Free energy of the five-state Potts ferromagnet on the dice lattice

The infinite dice lattice has sites A, B and C in each cell (x,y). The bonds are A–B, A–B(−1,0), A–B(0,−1), B–C, B–C(−1,0), B–C(0,−1) and their translates, where a bare letter means cell 0. Each site has one of the colours a, b, c, d, e, and δᵢⱼ is 1 for equal colours and 0 otherwise. The Boltzmann weight has a factor 3^δᵢⱼ for each bond. Z sums these weights on a box of N sites with free boundaries. Bound p = lim (ln Z)/N, which is −βf per site.

Bounds are rounded outwards (lower ones down, upper ones up). Gaps and percentages come from the printed numbers.

Give the states a, b, c, d, e independent probabilities (1/28, 1/28, 1/28, 6/7, 1/28) on A and C; (1/210, 1/210, 1/210, 103/105, 1/210) on B. By Gibbs–Bogoliubov, p is at least any state's entropy plus its mean log weight, here 0.4457 + 1.6830 ln 3, so p ≥ 2.2946.

Order the sites by y, then x, then letter, and write the weight as a product of one factor W per site, which depends on that site and on a few earlier ones, its shield. Summing over the last site turns its W into a number R(shield), and so on backwards, so each site multiplies Z by between min R and max R. Moving a positive factor from some sites in one W to their translates in another leaves p unchanged, and can make R more even. Each site is numbered 0, and its shield 1, 2, … is the first k of its list, but always includes those before the semicolon, with which it interacts.
A: B(−1,0), B(0,−1); C(−1,0), C(0,−1), B(1,−1), C(1,−1), B(2,−1)
B: A, C(−1,0), C(0,−1); B(1,−1), C(1,−1), B(2,−1), B(−1,0)
C: B; C(1,−1), B(2,−1), B(1,−1), C(2,−1), C(−1,0), B(3,−1)
Shield states are listed up to permuting the colours.

With nothing moved, only the sites that interact with site 0 matter.
A: W = 3^(δ₀₁ + δ₀₂), so R(aa) = 9 + 4 = 13, R(ab) = 2×3 + 3 = 9.
B: W = 3^(δ₀₁ + δ₀₂ + δ₀₃), so R(aaa) = 27 + 4 = 31, R(aab) = R(aba) = R(abb) = 9 + 3 + 3 = 15, R(abc) = 3×3 + 2 = 11.
C: W = 3^δ₀₁, and R = 3 + 4 = 7 always.
Hence 9 × 11 × 7 ≤ e^(3p) ≤ 13 × 31 × 7, and 2.180 ≤ p ≤ 2.649.

At k = 2, move factors from 2,3 of B to 0,2 of C.
A: W = 3^(δ₀₁ + δ₀₂), so R(aa) = 9 + 4 = 13, R(ab) = 2×3 + 3 = 9.
B: W = 3^(δ₀₁ + δ₀₂ + δ₀₃) · (3/4)^δ₂₃, so R(aaa) = 81/4 + 4×3/4 = 93/4, R(aab) = R(aba) = 9 + 3 + 3 = 15, R(abb) = 9/4 + 27/4 + 3×3/4 = 45/4, R(abc) = 3×3 + 2 = 11.
C: W = 3^δ₀₁ · (4/3)^δ₀₂, so R(aa) = 4 + 4 = 8, R(ab) = 3 + 4/3 + 3 = 22/3.
Hence 9 × 11 × 22/3 ≤ e^(3p) ≤ 13 × 93/4 × 8, and 2.195 ≤ p ≤ 2.597.

At k = 4, move factors from 1,2 of A to 0,4 of B; 1,3 of A to 1,0 of C; 2,3 of A to 4,0 of C; 2,4 of A to 1,0 of C; 1,2 of B to 0,3 of A; 1,3 of B to 0,4 of A and 2,3 of B to 0,2 of C.
A: W = 3^(δ₀₁ + δ₀₂) · (7/10)^δ₁₂ · (8/9)^(δ₁₃ + δ₂₄) · (6/7)^δ₂₃ · (7/5)^(δ₀₃ + δ₀₄), so R(aaaa) = 10.26, R(aaab) = 9.067, R(aaba) = 10.58, R(aabb) = 9.772, R(aabc) = 9.660, R(abaa) = 10.56, R(abab) = 2×3.3185 + 3×0.7901 ≈ 9.007, R(abac) = R(abcb) = 9.422, R(abba) = 9.771, R(abbb) = 9.051, R(abbc) = 9.086, R(abca) = 4.20 + 3.00 + 1.40 + 2 = 10.60, R(abcc) = 9.960, R(abcd) = 9.800.
B: W = 3^(δ₀₁ + δ₀₂ + δ₀₃) · (10/7)^δ₀₄ · (5/7)^(δ₁₂ + δ₁₃ + δ₂₃), so R(aaaa) = 14.057 + 4×0.364 ≈ 15.51, R(aaab) = 11.45, R(aaba) = R(abaa) = R(abbb) = 13.47, R(aabb) = R(abab) = R(abba) = 11.63, R(aabc) = R(abac) = R(abbc) = 6.429 + 2.143 + 1.020 + 2×0.714 = 11.02, R(abca) = R(abcb) = R(abcc) = 12.29, R(abcd) = 11.43.
C: W = 3^δ₀₁ · (9/8)^(2δ₀₁) · (7/6)^δ₀₄ · (7/5)^δ₀₂, so R(aaaa) = R(aaba) = 3969/640 + 4 = 6529/640, R(aaab) = R(aabb) = R(aabc) = 1701/320 + 7/6 + 3 = 9103/960, R(abaa) = R(abba) = R(abca) = 567/128 + 7/5 + 3 = 5651/640, R(abab) = R(abbb) = R(abcb) = 243/64 + 49/30 + 3 = 8093/960, and otherwise R = 8029/960.
Hence, rounding outwards, 9.007 × 11.02 × 8029/960 ≤ e^(3p) ≤ 10.60 × 15.52 × 6529/640, and 2.240 ≤ p ≤ 2.476.

Next, arbitrary moved factors are optimized for each side separately, the lower one by a local search, which tries breaking the symmetry only up to k = 6. The upper bound is then the Markov entropy decomposition, which replaces the entropy per site by that of a site given its shield. Gaps are relative to Δ = p − 2.0489, the gain over uniformly random states, which is 0.285 at the midpoint of the best bounds.
k | shield states | p ≥ | p ≤ | gap/Δ | time
1 | 8 | 2.303 | 2.649 | 121% | 0.1 s
2 | 9 | 2.304 | 2.532 | 80% | 0.1 s
3 | 15 | 2.306 | 2.510 | 72% | 0.1 s
4 | 45 | 2.311 | 2.416 | 37% | 0.2 s
5 | 156 | 2.311 | 2.379 | 24% | 0.5 s
6 | 606 | 2.311 | 2.362 | 18% | 4 s
7 | 2,565 | 2.311 | 2.357 | 16% | 6 s

Adding C(0,−1) for A, B(1,−1) for B and B(1,−1) for C at k = 4 divides the gap by 1.9, while adding C(−1,0) for A and B(2,−1) for C at k = 3 removes 11% of it. The Bethe approximation, 2.3111, is not excluded by the bounds. At k = 5, the upper bound is 2.649 with nothing moved, no better with one-site factors, 2.388 with pairs, 2.382 with triples and 2.379 with four-site factors, as with all factors.

The local distribution that attains the k = 7 upper bound has, uncertified, ⟨δᵢⱼ⟩ = 0.648, against 0.841 in the product state. With the weight 3^(δᵢⱼ) changed to w^(δᵢⱼ), the bounds on p are these.
w | product state ≥ | k = 5 ≥ | k = 5 ≤
3/2 | 1.771 | 1.80017 | 1.80073
2 | 1.886 | 1.9752 | 1.9826
5/2 | 2.009 | 2.138 | 2.171
3 | 2.294 | 2.311 | 2.379
4 | 2.813 | 2.814 | 2.833
5 | 3.239 | 3.2402 | 3.2459
8 | 4.164 | 4.16408 | 4.16469